Positive operators on two qubits: is (A + B)² ≥ A²?

X, Y, Z are Pauli matrices, and a string is a product of them. Show that A and B are nonnegative, and decide whether (A + B)² ≥ A², as it would be for numbers.
  (a) A = 6 + 4X₁X₂ − Z₂ − Z₁Z₂; B = 5 − 2X₁X₂ − 3Z₁Z₂
  (b) A = 9 + 3X₁X₂ − 3Z₂ + 3Z₁Z₂; B = 5 − X₁X₂ + 4Z₁Z₂
  (c) A = 7 − 4X₁X₂ + 4Z₂ + Z₁Z₂; B = 5 − 4X₁X₂ − Z₁Z₂
  (d) A = 9 − 4X₁X₂ + Z₂ + 3Z₁Z₂; B = 3 + X₁X₂ + 2Z₁Z₂

Bounds are rounded outwards (lower ones down, upper ones up).

(a) A sum Σ aP of mutually anticommuting strings squares to Σ a², so it is at least −√(Σ a²). Splitting the terms into such groups,
  4X₁X₂ − Z₂ ≥ −√(16 + 1) = −√17
  −Z₁Z₂ ≥ −1
and A ≥ 5 − √17 ≥ 0.87. Likewise
  −2X₁X₂ − 3Z₁Z₂ ≥ −5 (term by term)
and B ≥ 0. If A and B commuted, that would settle it. But AB − BA = 4iX₁Y₂.

Anticommuting pairs drop out of the symmetric product: AB + BA = 50 + 20Y₁Y₂ + 16X₁X₂ + 6Z₁ − 10Z₂ − 46Z₁Z₂, and B² = 38 − 12Y₁Y₂ − 20X₁X₂ − 30Z₁Z₂. The question is whether M = (A + B)² − A² = AB + BA + B² = 88 + 2H is nonnegative, where H = 4Y₁Y₂ − 2X₁X₂ + 3Z₁ − 5Z₂ − 38Z₁Z₂.

Take the state (unnormalized, with Z = 1 on ↑):
  3|↑↑⟩ + 2|↓↓⟩ on sites 1 and 2, with ⟨Z₁⟩ = ⟨Z₂⟩ = 5/13, ⟨X₁X₂⟩ = 12/13, ⟨Y₁Y₂⟩ = −12/13, ⟨Z₁Z₂⟩ = 1
This gives ⟨H⟩ = 4·(−12/13) − 2·(12/13) + 3·(5/13) − 5·(5/13) − 38 = −576/13 ≤ −44.3076. Then ⟨M⟩ = 88 + 2·(−576/13) = −8/13 ≤ −0.6153, so the inequality is false. M's least eigenvalue (uncertified) is about −0.649.

(b) Grouping the terms,
  3X₁X₂ − 3Z₂ ≥ −√(9 + 9) = −3√2
  3Z₁Z₂ ≥ −3
and A ≥ 6 − 3√2 ≥ 1.75. Likewise
  −X₁X₂ + 4Z₁Z₂ ≥ −5 (term by term)
and B ≥ 0. But AB − BA = 6iX₁Y₂.

Now AB + BA = 108 − 18Y₁Y₂ + 12X₁X₂ − 24Z₁ − 30Z₂ + 102Z₁Z₂, and B² = 42 + 8Y₁Y₂ − 10X₁X₂ + 40Z₁Z₂. The question is whether M = AB + BA + B² = 150 + 2H is nonnegative, where H = −5Y₁Y₂ + X₁X₂ − 12Z₁ − 15Z₂ + 71Z₁Z₂.

Take the state:
  |↑↓⟩ + 2|↓↑⟩ on sites 1 and 2, with ⟨Z₁⟩ = −3/5, ⟨Z₂⟩ = 3/5, ⟨X₁X₂⟩ = ⟨Y₁Y₂⟩ = 4/5, ⟨Z₁Z₂⟩ = −1
This gives ⟨H⟩ = −5·(4/5) + 4/5 − 12·(−3/5) − 15·(3/5) + 71·(−1) = −76. Then ⟨M⟩ = 150 + 2·(−76) = −2, so the inequality is false. M's least eigenvalue is about −2.000.

(c) Grouping the terms,
  −4X₁X₂ + 4Z₂ ≥ −√(16 + 16) = −4√2
  Z₁Z₂ ≥ −1
and A ≥ 6 − 4√2 ≥ 0.34. Likewise
  −4X₁X₂ − Z₁Z₂ ≥ −5 (term by term)
and B ≥ 0. But AB − BA = −32iX₁Y₂.

Now AB + BA = 100 − 96X₁X₂ − 8Z₁ + 40Z₂ − 4Z₁Z₂, and B² = 42 − 8Y₁Y₂ − 40X₁X₂ − 10Z₁Z₂. The question is whether M = AB + BA + B² = 142 + 2H is nonnegative, where H = −68X₁X₂ − 4Z₁ + 20Z₂ − 7Z₁Z₂ − 4Y₁Y₂.

Take the state:
  3|↑↑⟩ + 4|↓↓⟩ on sites 1 and 2, with ⟨Z₁⟩ = ⟨Z₂⟩ = −7/25, ⟨X₁X₂⟩ = 24/25, ⟨Y₁Y₂⟩ = −24/25, ⟨Z₁Z₂⟩ = 1
This gives ⟨H⟩ = −68·(24/25) − 4·(−7/25) + 20·(−7/25) − 7 − 4·(−24/25) = −72.92. Then ⟨M⟩ = 142 + 2·(−72.92) = −3.84, so the inequality is false. M's least eigenvalue is about −3.939.

(d) Grouping the terms,
  −4X₁X₂ + Z₂ ≥ −√(16 + 1) = −√17
  3Z₁Z₂ ≥ −3
and A ≥ 6 − √17 ≥ 1.87. Likewise
  X₁X₂ + 2Z₁Z₂ ≥ −3 (term by term)
and B ≥ 0. But AB − BA = 2iX₁Y₂.

Now AB + BA = 58 + 10Y₁Y₂ − 6X₁X₂ + 4Z₁ + 6Z₂ + 54Z₁Z₂, and B² = 14 − 4Y₁Y₂ + 6X₁X₂ + 12Z₁Z₂. The question is whether M = AB + BA + B² = 72 + 2H is nonnegative, where H = 3Y₁Y₂ + 2Z₁ + 3Z₂ + 33Z₁Z₂.

Take the state:
  3|↑↓⟩ − 2|↓↑⟩ on sites 1 and 2, with ⟨Z₁⟩ = 5/13, ⟨Z₂⟩ = −5/13, ⟨Y₁Y₂⟩ = −12/13, ⟨Z₁Z₂⟩ = −1
This gives ⟨H⟩ = 3·(−12/13) + 2·(5/13) + 3·(−5/13) + 33·(−1) = −470/13 ≤ −36.1538. Then ⟨M⟩ = 72 + 2·(−470/13) = −4/13 ≤ −0.3076, so the inequality is false. M's least eigenvalue is about −0.325.